Bounds on ground-state correlations in the attractive Hubbard model on the two-leg ladder with flux π at n = 1

Spin-½ electrons move on an infinite one-dimensional lattice with sites A and B in each cell. Each cell's bonds, with the far end's cell offset in brackets, are of two types:
  α: A–A(1), with t = 1; B–B(1), with t = −1
  β (rungs): A–B, with t = 1
Each site has three bonds.

  H = −Σ_bonds t T_ij + Σ_sites (U/2) q_i²,

with T_ij = Σ_σ (c†_iσ c_jσ + h.c.) and q_i = n_i − 1. Here U = −2. There is n = 1 electron per site, and e is the ground-state energy per site. What can be proved about ⟨q(A0)²⟩ and ⟨S(A0)·S(B0)⟩, with S_i the spin at i, and about other local means, in any ground state averaged over the translations and point symmetries of H? Sites are named by position, so B1 is site B of cell 1.

Bounds and proved ranges are rounded outwards (lower ends down, upper ends up). Percentages and ratios come from the printed numbers.

Averaging also over spin rotations and the particle–hole symmetry changes none of the means bounded here. The state's expectation values (moments) have the given density, and obey four more kinds of constraint. Minimizing and maximizing a mean over all symmetric moments that do so is a semidefinite program, whose dual certifies the range. Symmetries may change signs of c, so within a type a hopping on a bond of opposite t counts with a minus sign.

Positivity: ⟨O†O⟩ ≥ 0 for every O on one bond, and for all linear combinations of the following. Operators are taken from windows: those of radius 0 to 6, counted in bonds, around the site A0 hold 1, 4, 8, 12, 16, 20 and 24 sites. The largest supplies c_i; b_i. That of radius 2 supplies S_i; {n_i, n_i²}; c_i c_i; c†_i c_j; c_i c_j; q_i c_j; S_i c_j; c†_i c_j c_j; S_i S_j; S_i c_l; q_i c_l. Here a pair i, j is a bond; l is two bonds from i; b_iσ = (2n_i,−σ − 1)c_iσ. Adjoints and all spin components are included. Positivity is also imposed for all O on the sites A0 B0 A1 B1. These involve 822 moments and give e ≥ −2.23162.

Energy: a ground state lies below every trial state. Uncorrelated sites, filled at random so as to minimize just the on-site terms, have energy −1. A Hartree–Fock state with no appreciable local spins and about equal densities on all sites gives e ≤ −2.17760. Matrix-product states of bond dimension 16, 40 and 100 give e ≤ −2.20479, −2.22652 and −2.22751. So the moments' energy is held below −2.22751.

Stationarity: ⟨[H, O]⟩ = 0 for every number-conserving O. A search among O of low degree gave 27 independent equations with no new moments, raising the bound to −2.23143. Examples follow. We write P_ij = c†_i↑ c†_i↓ c_j↓ c_j↑ + h.c., X_ij = Σ_σ (c†_iσ c_jσ + h.c.)(n_i,−σ − ½), Y_ij = Σ_σ (c†_iσ c_jσ + h.c.)(n_i,−σ − n_j,−σ)², S_ij = ½ c†_i σ c_j + h.c. (σ being the Pauli matrices) and R_kij = c†_k↑ c†_k↓ (c_i↓ c_j↑ + c_j↓ c_i↑) + h.c.
O = Σ_σ (n_i,−σ − ½) c†_iσ c_jσ − h.c., with i = B0, j = A0, gives after merging equivalent terms
  −1 + 2⟨q(A0)²⟩ − ⟨q(A0) q(B0)⟩ + 4⟨S(A0)·S(B0)⟩ + 2⟨P(A0,B0)⟩ − ⟨Y(A0,B0)⟩ − 2⟨X(A0,B1)⟩ + ⟨q(B0) T(A0,B1)⟩ − 4⟨S(B0)·S(A0,B1)⟩ − 2⟨R(B0,A0,B1)⟩ = 0.
From the best trial state's unrounded means these terms are about −1.00000, 1.20096, 0.28472, −0.45244, 0.56944, −0.90552, 0.02278, 0.36675, −0.82020 and 0.73350, with sum −0.00001. Without stationarity, the moments found at the lowest and highest ⟨q(A0)²⟩ make it −0.25 and 0.24.
O = Σ_σ (n_i,−σ − ½) c†_iσ c_jσ − h.c., with i = A2, j = A1, gives after merging equivalent terms
  −1 + 2⟨q(A1)²⟩ − ⟨q(A1) q(A2)⟩ + 4⟨S(A1)·S(A2)⟩ + 2⟨P(A1,A2)⟩ − ⟨Y(A1,A2)⟩ + ⟨X(A1,B2)⟩ + ⟨X(A0,A2)⟩ − 0.5⟨q(A2) T(A1,B2)⟩ + 2⟨S(A2)·S(A1,B2)⟩ + ⟨R(A2,A1,B2)⟩ − 0.5⟨q(A2) T(A1,A3)⟩ + 2⟨S(A2)·S(A1,A3)⟩ + ⟨R(A2,A1,A3)⟩ = 0.
From the best trial state's unrounded means these terms are about −1.00, 1.20, 0.18, −0.30, 0.35, −0.64, −0.01, −0.01, 0.18, −0.41, 0.37, 0.14, −0.33 and 0.28, which cancel to two decimals. Without stationarity, the moments found at the lowest and highest ⟨q(A0)²⟩ make it −0.18 and 0.18.

Stability: the state is a ground state of H − μN for some chemical potential μ, so ⟨O†[H − μN, O]⟩ ≥ 0. This is imposed for linear combinations of one-site operators from the window of radius 2. Particle–hole symmetry allows μ = 0, so they may add or remove particles. For Hermitian O it is the sum rule ⟨[O, [H, O]]⟩ ≥ 0:
  O = q(A0) gives ⟨T(A0,B0)⟩ + 2⟨T(A0,A1)⟩ ≥ 0.

The table has the proved ranges as constraints are added, and then as some are weakened again.
constraints | ⟨q(A0)²⟩ | ⟨S(A0)·S(B0)⟩ | seconds
single bonds and energy | 0.1407 to 0.9527 | −0.6445 to 0.1690 | <0.1
positivity and energy | 0.5787 to 0.6400 | −0.1363 to −0.0861 | 6
+ stationarity | 0.5944 to 0.6155 | −0.1187 to −0.1042 | 6
+ stability | 0.5944 to 0.6155 | −0.1187 to −0.1042 | 7
all four, with the mean-field ceiling −2.17760 | 0.5862 to 0.6415 | −0.1246 to −0.0895 | 8
no energy ceiling | 0.5862 to 0.6450 | −0.1246 to −0.0879 | 8
no energy ceiling and no stability | 0.0000 to 1.0000 | −0.4889 to 0.2500 | 4
For ⟨q(A0)²⟩, stationarity narrows the range by 66%. With no ceiling it is 2.8 times as wide, and there stability cuts 94% of the range. For ⟨S(A0)·S(B0)⟩, stationarity narrows the range by 71%. With no ceiling it is 2.5 times as wide, and there stability cuts 95% of the range.

With all constraints, the proved ranges are these, beside uncertified values.
mean | bonds apart | proved range | best trial state | mean field
⟨q(A0)²⟩ | 0 | 0.5944 to 0.6155 | 0.6005 | 0.5000
⟨T(A0,A1)⟩ | 1 | 0.987 to 1.015 | 0.998 | 1.035
⟨T(A0,B0)⟩ | 1 | 1.211 to 1.272 | 1.258 | 1.285
⟨T(A0,B2)⟩ | 3 | −0.255 to −0.200 | −0.237 | −0.250
⟨S(A0)·S(B0)⟩ | 1 | −0.1187 to −0.1042 | −0.1131 | −0.1549
⟨S(A0)·S(A1)⟩ | 1 | −0.082 to −0.069 | −0.075 | −0.100
⟨S(A0)·S(B1)⟩ | 2 | −0.015 to 0.001 | −0.008 | 0.000
⟨S(A0)·S(A2)⟩ | 2 | −0.019 to 0.008 | −0.004 | 0.000
⟨S(A0)·S(B2)⟩ | 3 | −0.033 to 0.029 | −0.004 | −0.006
⟨q(A0) q(B0)⟩ | 1 | −0.314 to −0.239 | −0.285 | −0.206
⟨q(A0) q(A1)⟩ | 1 | −0.221 to −0.142 | −0.176 | −0.134
⟨q(A0) q(A2)⟩ | 2 | −0.050 to 0.081 | 0.011 | 0.000
⟨q(A0) q(B1)⟩ | 2 | −0.019 to 0.078 | 0.027 | 0.000
⟨q(A0) q(A3)⟩ | 3 | −0.168 to 0.156 | −0.007 | −0.004
⟨P(A0,B0)⟩ | 1 | 0.245 to 0.315 | 0.285 | 0.206
⟨P(A0,A1)⟩ | 1 | 0.148 to 0.218 | 0.176 | 0.134

The sign of the spin correlation is antiferromagnetic for ⟨S(A0)·S(B0)⟩ and ⟨S(A0)·S(A1)⟩, and left open for ⟨S(A0)·S(B1)⟩, ⟨S(A0)·S(A2)⟩ and ⟨S(A0)·S(B2)⟩. The ranges prove, for instance, ⟨T(A0,B0)⟩ > ⟨T(A0,A1)⟩, ⟨S(A0)·S(A1)⟩ > ⟨S(A0)·S(B0)⟩, ⟨q(A0) q(A1)⟩ > ⟨q(A0) q(B0)⟩ and ⟨P(A0,B0)⟩ > ⟨P(A0,A1)⟩. They exclude the mean-field value of 9 of these means. The energy itself is known to 0.32% of the 1.22751 gained over the uncorrelated sites: −2.23143 ≤ e ≤ −2.22751.